N-representability conditions along a potential curve: starting from one C–C σ bond and one Si=C bond of the molecule NC=CC=[SiH2] with its C3–C4 bond stretched to 1.65 Å

We compare three geometries.
A. The molecule C₃H₇NSi (SMILES NC=CC=[SiH2], with its heavy atoms numbered from the left), with its C3–C4 bond stretched from 1.43 to 1.65 Å. Bond lengths in Å: C4–Si 1.77.
B. The molecule C₃H₇NSi, with its C3–C4 bond stretched from 1.43 to 2.35 Å. Bond lengths in Å: C4–Si 1.77.
C. The molecule C₃H₇NSi, with its C3–C4 bond stretched from 1.43 to 3.45 Å. Bond lengths in Å: C4–Si 1.77.

We keep 6 electrons in 6 atom-centred combinations of RHF/6-31G orbitals, and freeze the other 40. They are 1 = sp(C4→Si), 2 = sp(Si→C4), 3 = sp(C3→C4), 4 = sp(C4→C3), 5 = p(C4), 6 = p(Si).

H = Σ h_pq E_pq + ½ Σ (pq|rs)(E_pq E_rs − δ_qr E_ps), where E_pq = a_p†a_q + b_p†b_q, and a and b annihilate up and down electrons. Our bounds are for this finite model, defined by these rounded integrals, with h_pq = h_qp, (pq|rs) = (qp|rs) = (rs|pq) and all others zero. Repulsion integrals under 6 were replaced by their mean field. All energies are in millihartree. H leaves out the nuclear repulsion and the frozen electrons' energy, which change with the geometry, so only the gaps can be compared between geometries. Each integral is given at A/B/C.
h11 = −2750/−2663/−2589, h22 = −1862/−1825/−1778, h33 = −2004/−1582/−1201, h44 = −2616/−2345/−2156, h55 = −2402/−2305/−2215, h66 = −1567/−1534/−1499, h12 = −396/−402/−406, h13 = −58/−10/8, h14 = −108/−79/−24, h15 = 0/0/1, h23 = −58/−25/−4, h24 = −64/−2/46, h34 = −353/−98/−3, h56 = −53/−50/−51
(11|11) = 792/793/788, (11|22) = 403/401/397, (11|33) = 329/247/172, (11|44) = 603/559/534, (11|55) = 582/587/587, (11|66) = 288/288/287, (22|22) = 459/456/453, (22|33) = 216/178/137, (22|44) = 311/301/296, (22|55) = 318/319/319, (22|66) = 360/363/363, (33|33) = 783/658/587, (33|44) = 462/325/211, (33|55) = 347/259/176, (33|66) = 189/154/122, (44|44) = 769/636/552, (44|55) = 582/536/504, (44|66) = 240/231/228, (55|55) = 587/594/595, (55|66) = 249/249/249, (66|66) = 361/372/373
(12|12) = 15/13/12, (14|14) = 54/56/59, (15|15) = 68/75/80, (24|24) = 8/10/13, (25|25) = 6/6/6, (26|26) = 44/44/44, (34|34) = 12/9/0, (45|45) = 60/45/35
(11|12) = 17/20/20, (11|13) = 24/8/0, (11|14) = 8/−6/−20, (11|24) = 8/0/0, (11|34) = −17/−23/−21, (11|56) = −9/−9/−8, (22|12) = 30/27/24, (22|13) = 10/0/0, (22|14) = 0/−10/−20, (22|23) = 0/−6/−8, (22|24) = −17/−24/−28, (33|13) = −20/0/0, (33|14) = 18/19/12, (33|24) = 25/19/11, (33|34) = 0/−14/−20, (44|12) = 0/0/9, (44|14) = 24/28/19, (44|24) = 36/28/21, (44|34) = 0/−13/−16, (44|56) = −17/−13/−10, (55|12) = 0/9/11, (55|13) = 12/0/0, (55|14) = 6/0/0, (55|24) = 19/15/11, (55|34) = −8/−16/−17, (55|56) = −11/−11/−11, (66|12) = 10/8/6, (66|13) = 6/0/0, (66|14) = 0/0/−10, (66|24) = −12/−16/−18
(13|14) = −6/−7/−6, (14|24) = 0/6/10, (15|25) = 8/9/10, (15|26) = 17/18/18, (15|45) = 31/24/18, (25|26) = 10/10/10, (25|45) = 7/6/0, (26|45) = 7/0/0

We want one set of conditions that bounds the energy E of the lowest singlet well at all three geometries. Which are needed where? The variational 2-RDM (two-electron reduced density matrix) lower bound, or bootstrap, is a semidefinite program. Its unknowns are the one- and two-body moments (expectation values), and it minimizes ⟨H⟩ under conditions that the true state meets. The moments that it finds, the minimizer, need not be those of any state. They can be taken real, and averaged over spin rotations and the changes of orbitals' signs that leave H unchanged. We start with the sum rules ⟨N⟩ = 6, ⟨E_pq N⟩ = 6⟨E_pq⟩ and ⟨S²⟩ = 0, and with ⟨O†O⟩ ≥ 0 for every O that removes two electrons (the P condition), adds two (Q) or moves one (G). At each step we try further conditions, going on to larger ones, up to a limit, if none gains much. We shortlist them by their results, and from that list keep the cheapest that lowers the largest gap at least nine tenths as much as the best.

For orbital 1, say, α1 = a1†a1, β1 = b1†b1, α1′ = 1 − α1, n1 = E11, q1 = n1 − 1, S1 is its spin, and s1 projects on single occupation. Numbers are computed in floating point unless they are called proved. Proved bounds are rounded outwards. Unproved energies and gains can be off by 1 in their last digit, as we round them so that they add up. Working uses the printed numbers, an expectation value given without working uses the unrounded moments, and a 0 may be a small number rounded.

The upper bounds come from trial states. Their main configurations are given as the number of electrons in each orbital, with their weights rounded down.
At A, the lowest singlet eigenvector is at −9209.017, with 111111 23.6%, 201111 13.7%, 110211 8.3%, 112011 7.1%, 021111 5.4%, 111120 5.3%.
At B, the lowest singlet eigenvector is at −8314.623, with 111111 29.1%, 201111 17.6%, 021111 6.4%, 111120 6.2%, 110211 6.1%, 112011 4.2%.
At C, the lowest singlet eigenvector is at −7784.080, with 111111 36.4%, 201111 22.6%, 021111 7.8%, 111120 7.6%, 201102 4.2%, 111102 3.7%.

Step 1. P, Q and G leave gaps of 5.447, 7.774 and 9.260.

We look at A. We show a few of the moments, rounded, in units of 10⁻⁴. We mostly pick ones that differ a lot from the trial state's, or that a test below depends on.
moment | meaning | trial state | minimizer
S3·S4 | spin correlation of sp(C3→C4) and sp(C4→C3) | −4471 | −4559
S3·S5 | spin correlation of sp(C3→C4) and p(C4) | −257 | −348
S3·S6 | spin correlation of sp(C3→C4) and p(Si) | 237 | 330
S4·S5 | spin correlation of sp(C4→C3) and p(C4) | 237 | 335
S4·S6 | spin correlation of sp(C4→C3) and p(Si) | −257 | −343
E41 | an electron from sp(C4→Si) to sp(C4→C3) | 43 | 41
E41² | a pair from sp(C4→Si) to sp(C4→C3) | −66 | −139
Against the trial state, the minimizer changes the terms of H that move no electrons by −9.37. Among the others, it saves most on moving an electron from sp(C4→Si) to sp(C4→C3) (−0.98), then a pair from sp(C4→Si) to sp(C4→C3) (−0.40), then two electrons from sp(C4→Si) and sp(C4→C3) to p(C4) (−0.39).

To find the numbered tests, we scan thousands of simple inequalities at the minimizer, and pick a few that it breaks, favouring short ones with a large estimated gain.

Erdahl's T2 condition is ⟨O†O + OO†⟩ ≥ 0 for any sum O of products of a creator followed by two annihilators. The three-body terms cancel.
(1) This tests the spins and occupations of sp(C3→C4), sp(C4→C3) and p(Si) with the T2 operators u = b4†a3a4 and v = b6†a3a6, writing (u,v) for ⟨u†v + vu†⟩.
(u,u) = ⟨α3α4β4′ + α3′α4′β4⟩ = ⟨½ s4 + ⅔ S3·S4⟩ = ½(6083) + ⅔(−4559) ≈ 2.2
(v,v) = ⟨α3α6β6′ + α3′α6′β6⟩ = ⟨½ s6 + ⅔ S3·S6⟩ = ½(7218) + ⅔(330) = 3829
(u,v) = ⟨−a4†b6†b4a6⟩ = ⟨⅔ S4·S6⟩ = ⅔(−343) ≈ −229
For O = 19u + v, (O,O) = 361(2.2) + 3829 + 38(−229) ≈ −4079, which is impossible. The trial state gives 3015.

We look at B.
moment | meaning | trial state | minimizer
S3·S4 | spin correlation of sp(C3→C4) and sp(C4→C3) | −5327 | −5451
S3·S5 | spin correlation of sp(C3→C4) and p(C4) | −618 | −751
S3·S6 | spin correlation of sp(C3→C4) and p(Si) | 532 | 682
S4·S5 | spin correlation of sp(C4→C3) and p(C4) | 528 | 678
E41 | an electron from sp(C4→Si) to sp(C4→C3) | 466 | 461
Against the trial state, the minimizer changes the terms of H that move no electrons by −12.71. Among the others, it saves most on moving an electron from sp(C4→Si) to sp(C4→C3) (−0.77), then a pair from sp(C4→Si) to sp(C4→C3) (−0.45), then two electrons from sp(C4→Si) and sp(C4→C3) to p(C4) (−0.41).

(2) An odd number of electrons in sp(C3→C4), sp(C4→C3) and p(C4) leaves a net spin. With Y = q3 + q4 + q5 and T = S3 + S4 + S5, Y + 2Tz is odd, so its square is at least 1, and averaging over rotations gives 3Y² + 4T² ≥ 3.
⟨Y²⟩ = ⟨3 − s3 − s4 − s5 + 2 q3q4 + 2 q3q5 + 2 q4q5⟩ = 30000 − 7366 − 7311 − 7450 + 2(−2629) + 2(237) + 2(−277) = 2535
⟨T²⟩ = ⟨¾ s3 + ¾ s4 + ¾ s5 + 2 S3·S4 + 2 S3·S5 + 2 S4·S5⟩ = ¾(7366) + ¾(7311) + ¾(7450) + 2(−5451) + 2(−751) + 2(678) ≈ 5547
⟨3Y² + 4T² − 3⟩ = 3(2535) + 4(5547) − 30000 = −207, which is impossible. The trial state gives 295.

We look at C.
moment | meaning | trial state | minimizer
S3·S4 | spin correlation of sp(C3→C4) and sp(C4→C3) | −6429 | −6594
S3·S6 | spin correlation of sp(C3→C4) and p(Si) | 962 | 1199
S4·S5 | spin correlation of sp(C4→C3) and p(C4) | 937 | 1172
S4·S6 | spin correlation of sp(C4→C3) and p(Si) | −1161 | −1304
E51² | a pair from sp(C4→Si) to p(C4) | −134 | −228
Against the trial state, the minimizer changes the terms of H that move no electrons by −13.22. Among the others, it saves most on moving a pair from sp(C4→Si) to p(C4) (−0.75), then an electron from sp(C3→C4) to sp(C4→C3) (−0.60), then a pair from sp(C4→Si) to sp(C4→C3) (−0.52).

(3) W = 8 S3·S4 + 3 S4·S6 vanishes unless sp(C4→C3) has an unpaired electron. If only orbital 3 has one too, W ≥ −6, and if only 6 has, W ≥ −9/4. If both have, W is 11/4 in the quartet and −25/4 or ¾ in the doublets. So W ≥ −(25/4) s4.
⟨(25/4) s4 + 8 S3·S4 + 3 S4·S6⟩ = (25/4)(8932) + 8(−6594) + 3(−1304) = −839, which is impossible. The trial state gives 713.

T1 is like T2, but for products of three annihilators. Three sets in braces give the orbitals for each of O's three factors. Doublet or quartet limits O to that spin. We can ask that a few orbitals have a positive reduced density matrix, with only the electron numbers and spins that the other orbitals can complete. Its higher moments are new unknowns, shared with any other condition on those orbitals.
A condition's cost is its number of Lagrange multipliers: one for an equation or inequality, and r(r + 1)/2 for each spin block with r rows, which makes 2034 for P, Q and G. Its gain is the rise in the bound when we add it and solve again.
To search for good orbitals for a type of condition, we estimate the gains of many choices at one geometry, solve with up to three of the most promising, and list the best at that geometry. Other candidates may just take the orbitals of a numbered test. In all we solve with 16 conditions, and list 8.
condition | cost | gain at A | gain at B | gain at C | largest gap
(1) with any coefficients | 3 | 0.292 | 0.419 | 1.058 | 8.202
quartet T2 on {4,5}†{4,5}{3,5,6} | 55 | 0.725 | 1.077 | 1.611 | 7.649
T2 on {5,6}†{3}{1,3,4} | 65 | 0.688 | 1.179 | 1.269 | 7.991
quartet T2 on {3,4,5,6}†{3,6}{4,6} | 78 | 0.806 | 0.979 | 1.409 | 7.851
density matrix of {3,4,6} | 105 | 0.762 | 0.965 | 1.725 | 7.535
density matrix of {3,4,5} | 105 | 0.746 | 0.926 | 1.672 | 7.588
quartet T1 | 210 | 0.713 | 1.146 | 1.211 | 8.049
T1 on {1,3}{1,2,4}{1,3,5} | 259 | 1.296 | 1.479 | 1.461 | 7.799
We keep quartet T2 on {4,5}†{4,5}{3,5,6}, and the gaps become 4.722, 6.697 and 7.649.

Step 2. The largest gap is at C.
moment | meaning | trial state | minimizer
q5 | excess electrons in p(C4) | 612 | 537
S3·S5 | spin correlation of sp(C3→C4) and p(C4) | −1200 | −1391
S4·S6 | spin correlation of sp(C4→C3) and p(Si) | −1161 | −1334
E43 | an electron from sp(C3→C4) to sp(C4→C3) | 5444 | 5443
E61E52 | electrons from sp(C4→Si) to p(Si) and from sp(Si→C4) to p(C4) | 244 | 451

(4) This tests the amplitude for moving two electrons from sp(C4→Si) and sp(Si→C4) to p(C4) and p(Si) with the T2 operators u = b3†a1a2, v = b3†a5a6 and w = b1†a2a4.
(u,u) = ⟨α1α2β3′ + α1′α2′β3⟩ = ⟨¼ + ¼ q1q2 − ¼ q1q3 − ¼ q2q3 + ⅓ S1·S2 + ⅓ S1·S3 + ⅓ S2·S3⟩ = 28
(v,v) = ⟨β3′α5α6 + β3α5′α6′⟩ = ⟨¼ − ¼ q3q5 − ¼ q3q6 + ¼ q5q6 + ⅓ S3·S5 + ⅓ S3·S6 + ⅓ S5·S6⟩ = 16
(w,w) = ⟨β1′α2α4 + β1α2′α4′⟩ = ⟨¼ − ¼ q1q2 − ¼ q1q4 + ¼ q2q4 + ⅓ S1·S2 + ⅓ S1·S4 + ⅓ S2·S4⟩ = 2320
(u,v) = ⟨a5†a6†a2a1⟩ = ⟨⅙ E51E62 − ⅙ E61E52⟩ = −32
(u,w) = ⟨a4†b3†b1a1⟩ = ⟨½ E31E41⟩ = 173
(v,w) = 0
For O = 17u + 17v − w, (O,O) = 289(28) + 289(16) + 2320 + 578(−32) − 34(173) − 34(0) = −9342, which is impossible. The trial state gives 4935. Mixing in 9342/14277 ≈ 65% of the trial state would repair it, so alone it can close at most that much of the gap.

(5) X = −q5 − q6, or 2 less the electrons in p(C4) and p(Si), takes integer values, so X² ≥ X.
⟨X⟩ = ⟨−q5 − q6⟩ = −537 − (−603) = 66
⟨X²⟩ = ⟨2 − s5 − s6 + 2 q5q6⟩ = 20000 − 7528 − 7520 + 2(−2474) = 4
⟨½X(X − 1)⟩ = ½(4) − ½(66) = −31, which is impossible. The trial state gives 12.5.

T2′ extends T2 by letting each of its two squares add its own single annihilators, on any of the same orbitals, to O. Braces limit O to some orbitals.
We solve with 26 conditions, and list 12. From a long list like this one we also drop some at random, but never the best of all at that geometry.
condition | cost | gain at A | gain at B | gain at C | largest gap
(4) alone | 1 | 0.000 | 0.001 | 0.159 | 7.490
(4) with any coefficients | 6 | 0.000 | 0.002 | 0.165 | 7.484
(5) for every choice of orbitals | 15 | 0.000 | 0.068 | 0.062 | 7.587
T1 on {1,3}{2,3}{3,4} | 76 | 0.496 | 1.119 | 1.100 | 6.549
density matrix of {2,3,4} | 105 | 0.289 | 0.547 | 0.645 | 7.004
density matrix of {1,2,4} | 105 | 0.307 | 0.518 | 0.521 | 7.128
T2 on {5,6}†{1,4}{3,4} | 126 | 0.393 | 0.450 | 0.165 | 7.484
quartet T1 | 210 | 0.549 | 1.158 | 1.373 | 6.276
T1 on {1,2,3,4} | 220 | 1.036 | 1.812 | 1.863 | 5.786
T2′ on {1,2,4} | 606 | 0.208 | 0.332 | 0.330 | 7.319
T1 on {1,2,4}{1,4,5}{2,4,5,6} | 650 | 1.064 | 1.864 | 2.495 | 5.154
quartet T2 on {1,2,3,4,5,6}†{1,5,6}{2,5,6} | 666 | 0.688 | 1.039 | 1.201 | 6.448
We keep T1 on {1,2,4}{1,4,5}{2,4,5,6}, and the gaps become 3.658, 4.833 and 5.154.

Step 3. The largest gap is at C.
moment | meaning | trial state | minimizer
q5 | excess electrons in p(C4) | 612 | 534
S2·S3 | spin correlation of sp(Si→C4) and sp(C3→C4) | 136 | 216
S2·S4 | spin correlation of sp(Si→C4) and sp(C4→C3) | −263 | −339
E43 | an electron from sp(C3→C4) to sp(C4→C3) | 5444 | 5519
E43E65 | electrons from sp(C3→C4) to sp(C4→C3) and from p(C4) to p(Si) | 5292 | 6027

(6) This tests the amplitude for moving two electrons from sp(C3→C4) and p(C4) to sp(C4→C3) and p(Si) with the T2 operators u = b6†a3b3, v = b6†a4b4 and w = b5†a3b4.
(u,u) = ⟨α3β3β6′ + α3′β3′β6⟩ = ⟨½ − ½ s3 − ½ q3q6⟩ = 562
(v,v) = ⟨α4β4β6′ + α4′β4′β6⟩ = ⟨½ − ½ s4 − ½ q4q6⟩ = 440
(w,w) = ⟨α3β4β5′ + α3′β4′β5⟩ = ⟨¼ + ¼ q3q4 − ¼ q3q5 − ¼ q4q5 − ⅓ S3·S4 + ⅓ S3·S5 − ⅓ S4·S5⟩ = 3651
(u,v) = ⟨a4†b4†b3a3⟩ = ⟨½ E43²⟩ = 423
(u,w) = ⟨−b4†b6†b5b3⟩ = ⟨−⅙ E43E65 + ⅙ E63E45⟩ = −1407
(v,w) = ⟨−a3†b6†b5a4⟩ = ⟨−⅓ E34E65 − ⅙ E64E35⟩ = −805
For O = 4u − 2v + w, (O,O) = 16(562) + 4(440) + 3651 − 16(423) + 8(−1407) − 4(−805) = −401, which is impossible. The trial state gives 764. So alone it can close at most 401/1165 ≈ 34% of the gap.

(7) An odd number of electrons in sp(C4→Si) and sp(Si→C4) leaves a net spin. With Y = q1 + q2 − 2 q5 − 2 q6 − 1 and T = S1 + S2, Y + 2Tz is odd, so 3Y² + 4T² ≥ 3.
⟨Y²⟩ = ⟨11 − 2 q1 − 2 q2 + 4 q5 + 4 q6 − s1 − s2 − 4 s5 − 4 s6 + 2 q1q2 − 4 q1q5 − 4 q1q6 − 4 q2q5 − 4 q2q6 + 8 q5q6⟩ = 9394
⟨T²⟩ = ⟨¾ s1 + ¾ s2 + 2 S1·S2⟩ = 274
⟨3Y² + 4T² − 3⟩ = 3(9394) + 4(274) − 30000 = −722, which is impossible. The trial state gives 1343. So alone it can close at most 722/2065 ≈ 35% of the gap.

We solve with 26 conditions, and list 12.
condition | cost | gain at A | gain at B | gain at C | largest gap
(6) alone | 1 | 0.000 | 0.000 | 0.061 | 5.093
(7) alone | 1 | 0.000 | 0.000 | 0.039 | 5.115
(6) with any coefficients | 6 | 0.000 | 0.000 | 0.064 | 5.090
T2 on {1,2,3,4}†{5,6}{5,6} | 146 | 0.133 | 0.163 | 0.332 | 4.822
quartet T1 | 210 | 0.194 | 0.198 | 0.213 | 4.941
T1 on {6}{1,2,4,5}{1,4,5,6} | 211 | 0.159 | 0.159 | 0.260 | 4.894
T1 on {1,2,3,4} | 220 | 0.663 | 0.886 | 0.946 | 4.208
quartet T2 on {4,5,6}†{1,3,4,5}{2,3,4,5} | 465 | 0.502 | 0.515 | 0.325 | 4.829
T1 on {3,5,6}{4,5,6}{1,3,4,6} | 650 | 0.725 | 0.370 | 0.617 | 4.537
density matrix of {1,3,4,5} | 860 | 1.486 | 1.693 | 1.812 | 3.342
T1 on {1,2,3,4,6} | 875 | 0.834 | 1.057 | 1.056 | 4.098
T2′ on {1,3,5,6}†{3,5}{1,3,4} | 1695 | 0.472 | 0.275 | 0.593 | 4.561
We keep the density matrix of {1,3,4,5}, and the gaps become 2.172, 3.140 and 3.342.

Step 4. The largest gap is at C.
moment | meaning | trial state | minimizer
S2·S3 | spin correlation of sp(Si→C4) and sp(C3→C4) | 136 | 177
S2·S5 | spin correlation of sp(Si→C4) and p(C4) | −327 | −383
S3·S5 | spin correlation of sp(C3→C4) and p(C4) | −1200 | −1266
E41 | an electron from sp(C4→Si) to sp(C4→C3) | 558 | 591
E42 | an electron from sp(Si→C4) to sp(C4→C3) | −1416 | −1429

We solve with 18 conditions, and list 8.
condition | cost | gain at A | gain at B | gain at C | largest gap
quartet T1 | 210 | 0.145 | 0.143 | 0.147 | 3.195
T1 on {1,2,3,4} | 220 | 0.271 | 0.301 | 0.341 | 3.001
T2 on {5,6}†{1,3,4}{2,3,4} | 484 | 0.076 | 0.198 | 0.312 | 3.030
density matrix of {1,2,4,5} | 860 | 0.625 | 1.094 | 1.369 | 2.046
T1 on {1,2,3,4,6} | 875 | 0.344 | 0.392 | 0.406 | 2.936
quartet T2 on {1,3,4,5,6}†{1,4,5,6}{2,4,5,6} | 1275 | 0.300 | 0.441 | 0.504 | 2.838
all of T1 | 2695 | 1.138 | 1.431 | 1.495 | 1.847
quartet T2 | 4095 | 1.026 | 1.230 | 1.071 | 2.271
We keep all of T1, and the gaps become 1.034, 1.709 and 1.847.

Step 5. The largest gap is at C.
moment | meaning | trial state | minimizer
S1·S6 | spin correlation of sp(C4→Si) and p(Si) | −364 | −391
S2·S3 | spin correlation of sp(Si→C4) and sp(C3→C4) | 136 | 162
S2·S5 | spin correlation of sp(Si→C4) and p(C4) | −327 | −354
E41 | an electron from sp(C4→Si) to sp(C4→C3) | 558 | 576
E42 | an electron from sp(Si→C4) to sp(C4→C3) | −1416 | −1408

We solve with 7 conditions, and list 5.
condition | cost | gain at A | gain at B | gain at C | largest gap
quartet T1 | 210 | 0.000 | 0.000 | 0.000 | 1.847
density matrix of {1,2,4,5} | 860 | 0.175 | 0.448 | 0.655 | 1.261
T2 on {1,3,4,5,6}†{3,6}{1,3,4,5} | 3480 | 0.000 | 0.000 | 0.046 | 1.801
quartet T2 | 4095 | 0.180 | 0.282 | 0.126 | 1.721
T2′ on {1,3,4,6}†{1,4,5,6}{1,2,3,5,6} | 10912 | 0.511 | 0.891 | 0.790 | 1.057
We keep T2′ on {1,3,4,6}†{1,4,5,6}{1,2,3,5,6}, and the gaps become 0.523, 0.818 and 1.057.

The non-parallelity error, the largest gap less the smallest, has gone from 3.813 to 0.534. For comparison, P, Q and G would leave 1.157, 2.123 and 2.540 with all of T1 at a cost of 2695, or 0.170, 0.451 and 0.529 with all of T2′ at a cost of 30201.

For the conditions that we kept, the Lagrange multipliers write H as a constant plus terms with nonnegative expectation values (a sum-of-squares certificate, too long to print). Rounding them and the trial states, checking in exact arithmetic and rounding the result outwards proves −9209.540 ≤ E(A) ≤ −9209.016, −8315.442 ≤ E(B) ≤ −8314.623 and −7785.138 ≤ E(C) ≤ −7784.080.
Evaluating the certificate in the trial state shows where the remaining gap at C is, rounded so as to add up: 0.016 in P, 0.025 in Q, 0.292 in G, 0.076 in the density matrix of {1,3,4,5}, 0.217 in all of T1 and 0.431 in T2′ on {1,3,4,6}†{1,4,5,6}{1,2,3,5,6}. The other conditions have under 0.001 each.